Handy–Bessis bounds for the well 2x⁴ − 6x³ − x² − 0.1x

A particle on the whole line has H = ½p² + V, with V = 2x⁴ − 6x³ − x² − 0.1x and ħ = m = 1. Bound the lowest level, E₀.

Bounds, including derived ones, are rounded outwards (lower ones down, upper ones up). Widths come from the printed numbers.

The lowest state has no node, so μₜ = ∫xᵗψ dx are the moments of a positive measure. For a test function h, (H − E)h = R with
  R = −0.5h″ + (2x⁴ − 6x³ − x² − 0.1x − E)h.
At E = E₀, ∫Rψ dx = 0. Taking h = xᵗ gives
  2μₜ₊₄ − 6μₜ₊₃ − μₜ₊₂ − 0.1μₜ₊₁ − Eμₜ − 0.5t(t − 1)μₜ₋₂ = 0
With μ₀ = 1, in terms of E, μ₁, μ₂ and μ₃,
  μ₄ = 0.5E + 0.05μ₁ + 0.5μ₂ + 3μ₃
  μ₅ = 1.5E + 0.15μ₁ + 0.5Eμ₁ + 1.55μ₂ + 9.5μ₃
  μ₆ = 0.5 + 4.75E + 0.475μ₁ + 1.5Eμ₁ + 4.9μ₂ + 0.5Eμ₂ + 30.05μ₃
  μ₇ = (600 + 6010E + 1201μ₁ + 1900Eμ₁ + 6200μ₂ + 600Eμ₂ + 38020μ₃ + 200Eμ₃)/400

Their Hankel matrix must be positive. For instance,
  μ₂μ₄ − μ₃² = 0.5Eμ₂ + 0.05μ₁μ₂ + 0.5μ₂² + 3μ₂μ₃ − μ₃² ≥ 0
Where that fails, some h has R > 0, which the integral above forbids at E₀. At E = −21,
  h = x⁴ − 9x³ + 29x² − 39.5x + 19.74
  h″ = 12x² − 54x + 58
  R = 2x⁸ − 24x⁷ + 111x⁶ − 244.1x⁵ + 269.38x⁴ − 270.84x³ + 587.21x² − 804.474x + 385.54
R is positive, with minimum 0.057 at x ≈ 2.38. As h > 0 too, the local energy E + R/h exceeds E, and E₀ > −21 (Barta).
At E = −16,
  h = x⁶ − 14x⁵ + 78x⁴ − 220.3x³ + 333x² − 259x + 83
  h″ = 30x⁴ − 280x³ + 936x² − 1321.8x + 666
  R = 2x¹⁰ − 34x⁹ + 239x⁸ − 894.7x⁷ + 1927.2x⁶ − 2527.5x⁵ + 2642.03x⁴ − 3657.1x³ + 4802.9x² − 3491.4x + 995
R is positive, with minimum 0.11 at x ≈ 2.86. Here h changes sign at x ≈ 1.56 and 3.04. Kept only where h < 0, so that hR < 0, the test function is a trial state of energy below E, so E₀ < −16.
The table has the best bounds found as more moments are used, each with an exactly checked h. Diagonalization guides the search for E. The interval's width is relative to the first excitation energy, E₁ − E₀ ≈ 6.33.

moments up to | matrix size | E₀ | width | seconds
x⁴ | 3 | ≥ −22.7 | — | 0.01
x⁶ | 4 | ≥ −22.7 | — | 0.01
x⁸ | 5 | ≥ −20.7 | — | 0.02
x¹⁰ | 6 | [−20.5, −17.2] | 0.52 | 0.02
x¹² | 7 | [−19.9, −18.3] | 0.25 | 0.03
x¹⁴ | 8 | [−19.53, −18.82] | 0.11 | 0.03
x¹⁶ | 9 | [−19.50, −19.19] | 0.049 | 0.03
x²⁰ | 11 | [−19.331, −19.257] | 0.012 | 0.05
x²⁴ | 13 | [−19.2984, −19.282] | 0.0026 | 0.07
x²⁸ | 15 | [−19.2955, −19.2923] | 5.1×10⁻⁴ | 0.1
x³² | 17 | [−19.29423, −19.29363] | 9.5×10⁻⁵ | 0.1
x⁴⁰ | 21 | [−19.293810, −19.293789] | 3.3×10⁻⁶ | 0.4

Any positive factor may multiply both the measure and the test function, which changes the recursion. With moments up to x¹⁶, and factors scaled to the diagonalized state's size:

factor | E₀ | width
exp(−0.02x²) | [−19.49, −19.19] | 0.047
exp(−0.05x²) | [−19.49, −19.19] | 0.047
exp(−0.1x²) | [−19.46, −19.17] | 0.046

With the factor exp(−0.1x²),
  R = −0.5h″ + 0.2xh′ + (2x⁴ − 6x³ − 1.02x² − 0.1x + 0.1 − E)h
  2μₜ₊₄ − 6μₜ₊₃ − 1.02μₜ₊₂ − 0.1μₜ₊₁ + [0.1(2t + 1) − E]μₜ − 0.5t(t − 1)μₜ₋₂ = 0
At E = −20.6,
  h = x⁶ − 10x⁵ + 40x⁴ − 87x³ + 121x² − 108x + 46.7
  h′ = 6x⁵ − 50x⁴ + 160x³ − 261x² + 242x − 108
  h″ = 30x⁴ − 200x³ + 480x² − 522x + 242
  R = 2x¹⁰ − 26x⁹ + 138.98x⁸ − 403.9x⁷ + 746.1x⁶ − 1074.26x⁵ + 1471.68x⁴ − 1935.24x³ + 2276.266x² − 2000.87x + 845.69
R is positive, with minimum 0.17 at x ≈ 2.34. Also h > 0, so E₀ > −20.6.
At E = −18.5,
  h = x⁸ − 14x⁷ + 81x⁶ − 252x⁵ + 464x⁴ − 534.5x³ + 408x² − 214.9x + 64.02
  h′ = 8x⁷ − 98x⁶ + 486x⁵ − 1260x⁴ + 1856x³ − 1603.5x² + 816x − 214.9
  h″ = 56x⁶ − 588x⁵ + 2430x⁴ − 5040x³ + 5568x² − 3207x + 816
  R = 2x¹² − 34x¹¹ + 244.98x¹⁰ − 975.82x⁹ + 2378.98x⁸ − 3884.06x⁷ + 5150.72x⁶ − 7024.21x⁵ + 8841.33x⁴ − 7948.122x³ + 4924.1896x² − 2443.022x + 782.772
R is positive, with minimum 0.016 at x ≈ 1.98. Here h changes sign at x ≈ 1.57 and 3.03, so E₀ < −18.5.

moments up to | E₀ with this factor | width | seconds
x⁴ | ≥ −22.7 | — | 0.02
x⁶ | [−22.5, 10.1] | 5.2 | 0.04
x⁸ | [−20.9, −0.4] | 3.2 | 0.03
x¹⁰ | [−20.2, −16.1] | 0.65 | 0.03
x¹² | [−20.0, −18.7] | 0.21 | 0.03
x¹⁴ | [−19.47, −18.80] | 0.11 | 0.04
x¹⁶ | [−19.46, −19.17] | 0.046 | 0.04
x²⁰ | [−19.314, −19.249] | 0.010 | 0.05
x²⁴ | [−19.300, −19.286] | 0.0022 | 0.07
x²⁸ | [−19.2956, −19.2930] | 4.1×10⁻⁴ | 0.1
x³² | [−19.29404, −19.29357] | 7.4×10⁻⁵ | 0.1
x⁴⁰ | [−19.293812, −19.293797] | 2.4×10⁻⁶ | 0.3

Together, these bounds put E₀ in [−19.293810, −19.293797]. E₀ is concave in the coefficient of x in V, with slope ⟨x⟩. The same method gives E₀ ≥ −19.36263 at −0.13 and E₀ ≥ −19.225016 at −0.07. The chords to E₀ ≤ −19.293797 at −0.1 put ⟨x⟩ in [2.2927, 2.2945], and diagonalization gives 2.2936.

Let E* be the lowest level for V = 2x⁴ − 6x³ − 0.5x² − 0.1x. With test functions exp(−0.1x²) h,
  R = −0.5h″ + 0.2xh′ + (2x⁴ − 6x³ − 0.52x² − 0.1x + 0.1 − E)h
  2μₜ₊₄ − 6μₜ₊₃ − 0.52μₜ₊₂ − 0.1μₜ₊₁ + [0.1(2t + 1) − E]μₜ − 0.5t(t − 1)μₜ₋₂ = 0
  μ₄ = −0.05 + 0.5E + 0.05μ₁ + 0.26μ₂ + 3μ₃
  μ₅ = −0.15 + 1.5E + 0.5Eμ₁ + 0.83μ₂ + 9.26μ₃
  μ₆ = (185 + 23150E + 65μ₁ + 7500Eμ₁ + 11538μ₂ + 2500Eμ₂ + 143050μ₃)/5000
At E = −18.3,
  h = x⁴ − 9.4x³ + 32x² − 46.8x + 25.39
  h′ = 4x³ − 28.2x² + 64x − 46.8
  h″ = 12x² − 56.4x + 64
  R = 2x⁸ − 24.8x⁷ + 119.88x⁶ − 280.812x⁵ + 335.08x⁴ − 309.804x³ + 587.0772x² − 844.819x + 435.176
R is positive, with minimum 0.022 at x ≈ 2.33. Also h > 0, so E* > −18.3.
At E = −12,
  h = x⁶ − 14x⁵ + 77x⁴ − 210x³ + 299x² − 216x + 64.8
  h′ = 6x⁵ − 70x⁴ + 308x³ − 630x² + 598x − 216
  h″ = 30x⁴ − 280x³ + 924x² − 1260x + 598
  R = 2x¹⁰ − 34x⁹ + 237.48x⁸ − 874.82x⁷ + 1832.66x⁶ − 2307.9x⁵ + 2269.42x⁴ − 2833.38x³ + 3263.404x² − 2033.28x + 485.08
R is positive, with minimum 0.19 at x ≈ 1.61. Here h changes sign at x ≈ 1.45 and 2.84, so E* < −12.
Moments up to x⁴⁰ put E* in [−16.687623, −16.687608], and E* − E₀ in [2.606174, 2.606202].